Five strictly correlated electrons in a row of three model atoms

On a continuous line, the density ρ is a sum of normalized peaks, with weights 2 for exp(−|x|), 1 for exp(−|x − 3|) and 2 for exp(−2|x − 7|). Pairs at distance d repel with w = 1/(d + 1). V is the least mean repulsion of any plan, a joint distribution of the five positions with density ρ.

Bounds on the repulsion are rounded outwards (lower ones down, upper ones up), but the terms of a sum to the nearest. Gaps come from the printed numbers.

Let N(x) be the mean number to the left of x. For falling, convex w, Seidl's plan is optimal (Colombo, De Pascale and Di Marino): draw t uniformly from (0, 1), and put the electrons where N(x) = t, t + 1, t + 2, t + 3 and t + 4. It keeps the count in every interval as steady as whole numbers allow. Here the electrons' territories meet at x = −0.02, 1.85, 5.47 and 7.01.

To bound its energy, cut t into K equal slices. Since w is convex, a pair's mean repulsion in a slice is at least w at its mean distance (Jensen), and at most the chord of w there, drawn across all distances that the positions' ranges allow (w at the least, if they are unbounded). For K = 5, with the chords from unrounded positions:
t | ranges of the positions | mean positions | repulsion ≥ | ≤
0 to 0.2 | −∞ to −1.63, −0.02 to 0.19, 1.85 to 2.44, 5.47 to 6.25, 7.01 to 7.12 | −2.634, 0.078, 2.154, 5.935, 7.059 | 0.2694 + 0.1728 + 0.1045 + 0.0935 + 0.3251 + 0.1458 + 0.1253 + 0.2092 + 0.1693 + 0.4708 ≥ 2.085 | 2.311
0.2 to 0.4 | −1.63 to −0.94, 0.19 to 0.45, 2.44 to 2.90, 6.25 to 6.56, 7.12 to 7.26 | −1.248, 0.312, 2.686, 6.419, 7.186 | 0.3906 + 0.2027 + 0.1154 + 0.1060 + 0.2964 + 0.1407 + 0.1270 + 0.2113 + 0.1818 + 0.5659 ≥ 2.337 | 2.370
0.4 to 0.6 | −0.94 to −0.54, 0.45 to 0.79, 2.90 to 3.32, 6.56 to 6.76, 7.26 to 7.47 | −0.724, 0.610, 3.100, 6.664, 7.357 | 0.4284 + 0.2073 + 0.1192 + 0.1101 + 0.2865 + 0.1418 + 0.1291 + 0.2191 + 0.1902 + 0.5907 ≥ 2.422 | 2.449
0.6 to 0.8 | −0.54 to −0.25, 0.79 to 1.25, 3.32 to 4.00, 6.76 to 6.90, 7.47 to 7.82 | −0.385, 1.006, 3.620, 6.829, 7.621 | 0.4182 + 0.1998 + 0.1217 + 0.1110 + 0.2767 + 0.1466 + 0.1313 + 0.2376 + 0.2000 + 0.5580 ≥ 2.400 | 2.436
0.8 to 1 | −0.25 to −0.02, 1.25 to 1.85, 4.00 to 5.47, 6.90 to 7.01, 7.82 to ∞ | −0.13, 1.54, 4.67, 6.95, 8.33 | 0.3745 + 0.1724 + 0.1238 + 0.1057 + 0.2421 + 0.1560 + 0.1284 + 0.3049 + 0.2146 + 0.4202 ≥ 2.242 | 2.529

Averaging over the slices, with the last upper bound standing for V in gap/V:
K | V ≥ | V ≤ | gap/V | time
1 | 2.26 | 4.42 | 94% | 0.02 s
2 | 2.27 | 2.84 | 25% | 0.02 s
5 | 2.2972 | 2.4190 | 5.3% | 0.03 s
20 | 2.3060 | 2.3201 | 0.61% | 0.1 s
100 | 2.30723 | 2.30874 | 0.065% | 0.6 s
500 | 2.307359 | 2.307564 | 0.0089% | 3 s

The dual certificate is the Kantorovich potential u, whose slope at x is the leftward force from the other electrons when one is at x. With u(−∞) = 0, uncertified and from unrounded positions:
x | ρ | N(x) | the others | u′ | u
−4 | 0.019 | 0.019 | 0.0, 1.9, 5.6, 7.0 | 0.08 | 0.53
−3 | 0.051 | 0.051 | 0.0, 2.0, 5.8, 7.0 | 0.11 | 0.62
−2 | 0.14 | 0.139 | 0.1, 2.3, 6.1, 7.1 | 0.16 | 0.75
−1 | 0.38 | 0.377 | 0.4, 2.9, 6.5, 7.2 | 0.24 | 0.95
0 | 1.0 | 1.025 | −3.7, 1.9, 5.6, 7.0 | 0.11 | 1.18
1 | 0.44 | 1.700 | −0.4, 3.6, 6.8, 7.6 | −0.06 | 1.15
2 | 0.32 | 2.049 | −3.0, 0.0, 5.8, 7.0 | −0.07 | 1.10
3 | 0.55 | 2.451 | −0.8, 0.5, 6.6, 7.3 | −0.04 | 1.04
4 | 0.21 | 2.800 | −0.2, 1.2, 6.9, 7.8 | 0.002 | 1.02
5 | 0.11 | 2.944 | −0.1, 1.7, 7.0, 8.5 | 0.08 | 1.06
6 | 0.30 | 3.108 | −2.3, 0.1, 2.2, 7.1 | 0.16 | 1.17
7 | 2.0 | 3.990 | 0.0, 1.8, 5.4, 9.3 | −0.10 | 1.38
8 | 0.27 | 4.861 | −0.2, 1.4, 4.3, 6.9 | −0.31 | 1.01
9 | 0.038 | 4.980 | 0.0, 1.8, 5.3, 7.0 | −0.18 | 0.78

Moving the peaks, with their shapes fixed (K = 200):
centres | V ≥ | V ≤
0, 1.5, 3.5 | 3.20907 | 3.20993
0, 2.25, 5.25 | 2.66156 | 2.66229
0, 4.5, 10.5 | 1.88886 | 1.88941
0, 6, 14 | 1.65543 | 1.65598